Heisenberg dimer with a mode that reaches one spin

With Pauli matrices X, Y, Z, and no cut-off on the quanta, whose energy is the unit,
H = h + a†a + gV(a + a†), g = 2,
h = 0.5(X₁X₂ + Y₁Y₂ + Z₁Z₂),
V = Z₂.
Enclose the lowest energy E.

Bounds, which may include a small safety margin, are rounded outwards (lower ones down, upper ones up). Gaps come from the printed numbers.

h has the lowest level −1.500. With |A|² = A†A, dropping |a + gV|² leaves h − 4V² ≥ −5.500, where
V² = 1.
The bound ignores the commutators
C = [h, V] = −i(X₁Y₂ − Y₁X₂),
D = [V, C] = −2(X₁X₂ + Y₁Y₂),
C†C = 2 − 2Z₁Z₂.

Eigenstates have ⟨[H, Va]⟩ = ⟨(C − V)a − gV²⟩ = 0. Adding cg times this and its adjoint turns the square into |a + g(1 − c)V − gcC|², and leaves h − g²[(1 + c²)V² − c(1 − c)D + c²C†C]. Its lowest level, a lower bound on E for any c, is at least −5.195 at c = 0.02, −5.053 at 0.03, −4.791 at 0.05, −5.141 at 0.1 and −5.991 at 0.15 (near the best of eleven values tried, 6 ms in all). For c = 0.05 the operator is
h − 4.01V² + 0.19D − 0.01C†C = −4.03 + 0.12(X₁X₂ + Y₁Y₂) + 0.52Z₁Z₂.

The adiabatic bound works with the coordinate q = (a + a†)/2 instead. The zero-point energy of an oscillator of frequency κ gives a†a ≥ (1 − κ²)q² − (1 − κ)/2, and what is left can be minimized at each q. The lowest level of h + 4qV is concave in q, so it lies above its chords, and its slope is at most 4 in size. At q = 0, ±0.4, …, ±2.4 it is at least −1.501, −2.387, −3.853, −5.404, −6.978, −8.563, −10.152. With κ = 0.05 the worst piece is −0.638 − 3.9625q + 0.9975q² − 0.475, at q ≈ 1.986, so E ≥ −5.049. A finer and wider grid gives −5.048 at κ = 0.05, and a coherent state at q = 2 gives E ≤ −4.562.

Ritz gives −2.499 with 1 quantum, −3.138 with 2, −3.973 with 4, −4.509 with 8 and −4.5674508 with 16. From below, E ≥ x if every 4×4 pivot Fₙ = h + n − x − (n + 1)g²VFₙ₊₁⁻¹V is positive, where a completed square shows Fₙ ≥ n/2 for large n. With that and Ritz at 37 quanta, E is in [−4.5674606, −4.5674605] (30 ms). Relative to the shift from h's level (≈ 3.07) the gaps are 30% (square), 7.3% (commutator) and 16% (adiabatic).

uncertified means | h | D | C†C
lowest level at c = 0 | −1.50 | 4.00 | 4.00
at c = 0.05 | −1.50 | 4.00 | 4.00
Ritz state, with ⟨a†a⟩ ≈ 3.9 | −0.63 | 0.54 | 4.00

As g varies, with the lower bounds on the left:
g | square | commutator (c) | adiabatic (κ) | E | coherent state
0.5 | −1.750 | −1.641 (0.2) | −1.635 (0.75) | [−1.589, −1.588] | −1.499
1 | −2.500 | −2.061 (0.2) | −2.177 (0.25) | [−1.937, −1.936] | −1.749
1.5 | −3.750 | −3.053 (0.1) | −3.333 (0.1) | [−2.893, −2.892] | −2.860
2 | −5.500 | −4.791 (0.05) | −5.048 (0.05) | [−4.568, −4.567] | −4.562
3 | −10.500 | −9.589 (0.03) | −10.026 (0.05) | [−9.529, −9.528] | −9.527
4 | −17.500 | −16.787 (0.02) | −17.016 (0) | [−16.516, −16.515] | −16.515